Grand potential of free fermions on a three-dimensional net with coordination 3, 4, 5 and 6 at T = 1/2

The infinite net has sites A, B, C and D in each cell (r₁,r₂,r₃). The bonds are A–C, A–C(1,0,0), A–C(0,0,−1), A–D, A–D(1,0,0), A–D(0,0,−1), B–C, B–D(−1,1,0), B–D(0,1,−1) and their translates, where a bare letter means cell 0. Spinless fermions hop with the one-particle matrix h, whose elements are −1 on every bond, at zero chemical potential. With Boltzmann's constant 1, bound W = −T ln 2 − Ω, where Ω is the grand potential per site.

Bounds are rounded outwards (lower ones down, upper ones up), and the gaps between them come from the printed numbers.

Over h's eigenvalues ε, Ω = ⟨ε⟩/2 − T⟨ln 2cosh(ε/2T)⟩. So W is the mean of g(x) = (1/2) ln cosh(√x) over the spectrum of x = h². As a sum of T ln(1 + x/ν²) over Matsubara frequencies ν, g has derivatives of alternating sign. The absolute entries of h map the site weights (7, 4, 5, 6) to (33, 17, 25, 29), at most 5 times as much, so x ≤ 25.

Summing the squares in a row of hᵏ gives the diagonal of h²ᵏ.
At A, h²: 6×1² = 6; h⁴: 6² + 6×2² + 9×1² = 69; h⁶: 3×12² + 3×11² + 5² + 5×4² + 2×3² + 10×2² + 15×1² = 973; h⁸: 69² + 4×36² + 2×35² + 18² + 2×16² + 3×14² + 3×13² + 2×11² + 4×8² + 2×6² + 6×5² + 6×4² + 8×3² + 14×2² + 26×1² = 15296.
At B, h²: 3×1² = 3; h⁴: 3² + 11×1² = 20; h⁶: 2×7² + 6² + 3×3² + 4×2² + 32×1² = 209; h⁸: 20² + 18² + 2×16² + 3×14² + 3×13² + 2×9² + 2×6² + 2×5² + 8×4² + 10×3² + 14×2² + 32×1² = 2921.
At C, h²: 4×1² = 4; h⁴: 4² + 3² + 14×1² = 39; h⁶: 3×11² + 6² + 3×4² + 2×3² + 8×2² + 22×1² = 519; h⁸: 2×39² + 4×20² + 2×19² + 6×18² + 2×10² + 2×7² + 2×5² + 10×4² + 8×3² + 20×2² + 22×1² = 7990.
At D, h²: 5×1² = 5; h⁴: 5² + 3² + 16×1² = 50; h⁶: 3×12² + 2×7² + 5² + 2×4² + 3×3² + 6×2² + 25×1² = 663; h⁸: 50² + 39² + 4×22² + 6×20² + 2×19² + 2×15² + 2×10² + 2×7² + 14×4² + 8×3² + 20×2² + 24×1² = 10227.

For k = 0, 1, …, the moments mₖ = ⟨xᵏ⟩ begin 1, 9/2, 89/2, 591, 18217/2, 304949/2, 2684629, 97818597/2. The means of (25 − x)xᵏ begin 41/2, 68, 1043/2, 11333/2, 75238, 2254467/2.

A Gauss, Radau or Lobatto rule replaces the spectrum by a few weighted nodes with the same moments up to order K, fixing none, one or both ends of x's range as nodes. The others are the roots of a polynomial that is orthogonal under the weight which vanishes at those ends. The rule integrates a Hermite interpolant of g, whose remainder has one sign, so rules with a node at 0 give lower bounds and the others upper bounds.
K = 1: Lobatto gives (41/50) g(0) + (9/50) g(25), so W ≥ 0.387.
   Gauss gives g(9/2), so W ≤ 0.722.
K = 2: Radau gives (97/178) g(0) + (81/178) g(89/9), so W ≥ 0.558.
   Radau gives 0.94544 g(136/41) + (97/1778) g(25) ≈ 0.546 + 0.117, so W ≤ 0.663.
K = 3: Lobatto gives 0.4653 g(0) + 0.5116 g(1043/136) + 0.02305 g(25) ≈ 0 + 0.5321 + 0.0496, so W ≥ 0.581.
   Gauss, from the roots of 97x² − 1563x + 2717, gives 0.79275 g(1.9822) + 0.20725 g(14.131) ≈ 0.3064 + 0.3178, so W ≤ 0.625.
K = 4: Radau, from the roots of 2717x² − 58755x + 224189, gives 0.359955 g(0) + 0.526377 g(4.9476) + 0.113668 g(16.68) ≈ 0 + 0.4060 + 0.1927, so W ≥ 0.598.
   Radau, from the roots of 24267x² − 322805x + 453439, gives 0.72683 g(1.5962) + 0.26248 g(11.706) + 0.01069 g(25) ≈ 0.2352 + 0.3582 + 0.0230, so W ≤ 0.617.
K = 5: Lobatto, from the roots of 453439x² − 8644417x + 28509579, gives 0.32704 g(0) + 0.52211 g(4.242) + 0.14601 g(14.82) + 0.0048431 g(25) ≈ 0 + 0.3609 + 0.2305 + 0.0104, so W ≥ 0.6018.
   Gauss, from the roots of 40349x³ − 1079594x² + 6665594x − 5799499, gives 0.595898 g(1.03771) + 0.328919 g(7.67737) + 0.075183 g(18.041) ≈ 0.13351 + 0.34233 + 0.13362, so W ≤ 0.6095.

Gaps are relative to the last row's midpoint, W ≈ 0.606, and some odd K are skipped.
K | W ≥ | W ≤ | gap/W
6 | 0.6045 | 0.6081 | 0.59%
7 | 0.6052 | 0.6069 | 0.28%
8 | 0.60592 | 0.60665 | 0.12%
10 | 0.60622 | 0.60639 | 0.028%
12 | 0.606286 | 0.606325 | 0.0064%
14 | 0.6063007 | 0.6063096 | 0.0015%
These rules and 14 exact moments took 0.4 s. The high-temperature series begins 9/8 − 89/48 + 197/30 − 309689/10080 ≈ −24.89, with growing terms. Over a range of T, K = 8 gives:
T | W ≥ | W ≤
2 | 0.257282 | 0.257283
1 | 0.430334 | 0.430340
1/2 | 0.60592 | 0.60665
1/4 | 0.7299 | 0.7383
1/8 | 0.797 | 0.820

Now reverse the hopping's sign on the A–C(1,0,0) bonds.
At A, h²: 6×1² = 6; h⁴: 6² + 2×2² + 9×1² = 53; h⁶: 2×10² + 2×9² + 8² + 7² + 2×3² + 6×2² + 16×1² = 533.
At B, h²: 3×1² = 3; h⁴: 3² + 11×1² = 20; h⁶: 2×7² + 6² + 3×2² + 35×1² = 181.
At C, h²: 4×1² = 4; h⁴: 4² + 15×1² = 31; h⁶: 2×9² + 7² + 6² + 5×2² + 24×1² = 291.
At D, h²: 5×1² = 5; h⁴: 5² + 17×1² = 42; h⁶: 2×10² + 8² + 2×7² + 2×3² + 4×2² + 27×1² = 423.
The moments become 1, 9/2, 73/2, 357, 7625/2, 85949/2, …, first differing at m₂. With the same K for both models, it takes K = 4 to prove that this lowers Ω, by W ≥ 0.626 against the old bound, W ≤ 0.617.